Two coupled potential curves

(a) A particle on the line with two internal states has H = −d²/dx² + [[V₁, C], [C, V₂]] (ħ²/2m = 1), with V₁ = x² + 4x, V₂ = 4x² − 6x + 1 and C = 2. Enclose its lowest energy E₀.
(b) As in (a), with V₂ = 4x² − 6x + 2.

Bounds are rounded outwards (lower ones down, upper ones up). Gaps and percentages come from the rounded numbers as printed.

(a) Each channel obeys −d²/dx² ≥ W′ − W² with a W of its own. So with Uᵢ = Vᵢ + Wᵢ′ − Wᵢ², H ≥ E if U₁ > E and (U₁ − E)(U₂ − E) ≥ C² everywhere.

The uncoupled oscillators' W₁ = x + 2 and W₂ = 2x − 3/2 give the constants −3 and 3/4, so E₀ ≥ −9/8 − √((15/8)² + 4) = −9/8 − √481/8 > −3.867.

Take W₁ = W₂ = x/2 + 1, and E = −11/3. Then
  U₁ − E = 3x²/4 + 3x + 19/6 = (3/4)(x + 2)² + 1/6
  U₂ − E = 15x²/4 − 7x + 25/6
  (U₁ − E)(U₂ − E) − C² = 45x⁴/16 + 6x³ − 6x² − 29x/3 + 331/36 = (45/16)(x² + 16x/15 − 5/3)² + (7/40)(x + 20/21)² + 137/112
so E₀ ≥ −11/3 > −3.667.

Upper bound. Put exp(−a(x − bᵢ)²/2) in channel i, with overlap exp(−a(b₁ − b₂)²/4). For a = 1, b₁ = −2 and b₂ = −1, the channels' energies are 1/2 + 1/2 − 4 = −3 and 1/2 + 2 + 11 = 27/2, and their coupling is 2e^(−1/4). So E₀ ≤ 21/4 − √((33/4)² + 4e^(−1/2)) < −3.145.

So −3.667 ≤ E₀ ≤ −3.145, a gap of 54% of the height above the lower adiabatic curve's minimum (0.967). Numerically (uncertified) E₀ ≈ −3.1554. On the same scale the lower bounds −3.867 and −3.667 miss it by 74% and 53%, and the upper by 1.1%.

(b) The uncoupled oscillators' W₁ = x + 2 and W₂ = 2x − 3/2 give the constants −3 and 7/4, so E₀ ≥ −5/8 − √((19/8)² + 4) = −5/8 − √617/8 > −3.730.

Take W₁ = W₂ = 2x/3 + 13/12, and E = −11/3. Then
  U₁ − E = 5x²/9 + 23x/9 + 455/144 = (5/9)(x + 23/10)² + 53/240
  U₂ − E = 32x²/9 − 67x/9 + 743/144
  (U₁ − E)(U₂ − E) − C² = 160x⁴/81 + 401x³/81 − 709x²/144 − 3349x/324 + 255121/20736 = (x − 1)²[(160/81)(x + 721/320)² + 6493/17280] + (1/2)(x + 113/72)² + 13855/20736
so E₀ ≥ −11/3 > −3.667.

For a = 1, b₁ = −2 and b₂ = −1, the channels' energies are 1/2 + 1/2 − 4 = −3 and 1/2 + 2 + 12 = 29/2, and their coupling is 2e^(−1/4). So E₀ ≤ 23/4 − √((35/4)² + 4e^(−1/2)) < −3.137.

So −3.667 ≤ E₀ ≤ −3.137, a gap of 55% of the height above the lower adiabatic curve's minimum (0.972). Numerically (uncertified) E₀ ≈ −3.1464. On the same scale the lower bounds −3.730 and −3.667 miss it by 60% and 54%, and the upper by 0.97%.